Ground-state bootstrap of three coupled Kerr oscillators with one-photon driving

Bosonic modes a, b and c have, with no cut-off on the number of quanta,
  H = a†²a² + a†a − 3(a† + a) + b†²b² + b†b − 3(b† + b) + c†²c² + c†c − 3(c† + c) − 2(a†b† + ab) − 2(b†c† + bc).
Bound its lowest eigenvalue E₀ on both sides.

Bounds, including derived ones, are rounded outwards (lower ones down, upper ones up). Widths and growth factors come from the printed numbers, and keep two significant digits.

Means are taken in a ground state, averaged over (a, c) → (c, a) and complex conjugation, so they are real. The equations of motion are
  [a, H] = 2a†a² + a − 2b† − 3
  [b, H] = 2b†b² − 2a† + b − 2c† − 3
  [c, H] = 2c†c² − 2b† + c − 3
Stationarity, ⟨[O, H]⟩ = 0, gives
  O = a: 2⟨a†a²⟩ + ⟨a⟩ − 2⟨b⟩ − 3 = 0
  O = b: 2⟨b†b²⟩ − 2⟨a⟩ + ⟨b⟩ − 2⟨c⟩ − 3 = 0
  O = a²: 4⟨a†a³⟩ + 4⟨a²⟩ − 4⟨b†a⟩ − 6⟨a⟩ = 0
  O = a†b: −2⟨a†b†a²⟩ + 2⟨b†²ab⟩ − 2⟨a²⟩ − 2⟨ac⟩ + 2⟨b²⟩ − 3⟨a⟩ + 3⟨b⟩ = 0
  O = ab: 2⟨a†a²b⟩ + 2⟨b†ab²⟩ − 2⟨a†a⟩ + 2⟨ab⟩ − 2⟨c†a⟩ − 2⟨b†b⟩ − 3⟨a⟩ − 3⟨b⟩ − 2 = 0
No operator lowers the ground energy, so ⟨O†[H, O]⟩ ≥ 0:
  O = a: −2⟨a†²a²⟩ − ⟨a†a⟩ + 2⟨ab⟩ + 3⟨a⟩ ≥ 0
  O = a†: 2⟨a†²a²⟩ + 5⟨a†a⟩ − 2⟨ab⟩ − 3⟨a⟩ + 1 ≥ 0
  O = b: −2⟨b†²b²⟩ + 2⟨ab⟩ − ⟨b†b⟩ + 2⟨bc⟩ + 3⟨b⟩ ≥ 0
  O = b†: 2⟨b†²b²⟩ − 2⟨ab⟩ + 5⟨b†b⟩ − 2⟨bc⟩ − 3⟨b⟩ + 1 ≥ 0
  O = a†a: 2⟨ab⟩ + 3⟨a⟩ ≥ 0
  O = a†b: 2⟨a†²b†a²b⟩ − 2⟨a†b†²ab²⟩ + 2⟨a†a²b⟩ + 4⟨a†b†ab⟩ + 2⟨a†abc⟩ − 2⟨b†ab²⟩ − 2⟨b†²b²⟩ + 3⟨a†ab⟩ − 3⟨b†ab⟩ + 4⟨ab⟩ + 2⟨bc⟩ + 3⟨b⟩ ≥ 0

By themselves, squares O†O with O above degree 2 add nothing, since their leading terms can't cancel. They count in the rows that impose both ⟨O†O⟩ ≥ 0 and ⟨O†[H, O]⟩ ≥ 0. The table has the least and greatest ⟨H⟩ that the constraints allow, for all O up to a degree, from exactly checked semidefinite duals. The width between them is relative to 2.08, the best upper bound's gain over the best coherent state, whose energy is about −23.812.

constraints | free moments | lower | upper | width | seconds
squares only | 64 | −25.8900 | none | — | 0.09
both, degree 2 | 110 | −25.8899 | −25.61 | 0.13 | 0.4
both, degree 3 | 410 | −25.8882710 | −25.888246 | 1.2×10⁻⁵ | 34

A trial state with 18 oscillator states a mode gives E₀ ≤ −25.8882691. With constraints left out at degree 3, each bound's distance from the opposite end of the best interval, [−25.8882710, −25.8882691], grows by the factor in brackets:

restriction | lower | upper
O above degree 2 only annihilates | −25.8896 (×700) | −25.861 (×1100)
O above degree 2 has at most one creation operator | −25.88859 (×170) | −25.8860 (×91)
no O above degree 2 mixes modes | −25.88855 (×150) | −25.8833 (×200)
⟨O†[H, O]⟩ ≥ 0 only to degree 2, stationarity kept | −25.888332 (×33) | −25.8870 (×51)
⟨O†O⟩ only to degree 2 | −25.8894 (×600) | −25.8797 (×340)

With ⟨H⟩ at most the trial state's energy, the constraints bound other means, beside uncertified values.

mean of | certified at degree 3 | an optimum with squares only
a†a | [1.93360, 1.93362] | 1.93
b†b | [2.45922, 2.45923] | 2.46
a†²a² | [2.98671, 2.98673] | 2.99
a† + a | [2.70498, 2.70499] | 2.70
a†² + a² | [3.11749, 3.11750] | 3.12
a†b + b†a | [3.93711, 3.93712] | 3.94
a†b† + ab | [4.47987, 4.47989] | 4.48
a†b†ab | [5.13936, 5.13937] | 5.14

The best coherent state, rounded to a = 1.3, b = 1.5 and c = 1.3, gives E₀ ≤ −23.795. The ratio ⟨a†²a²⟩/⟨a†a⟩² is in [0.7988, 0.7989], so the number distribution is narrower than Poisson's. The variance of a + a† is in [0.6677, 0.6679], below the vacuum's 1. The covariance of a†a and b†b is positive, in [0.38414, 0.38423].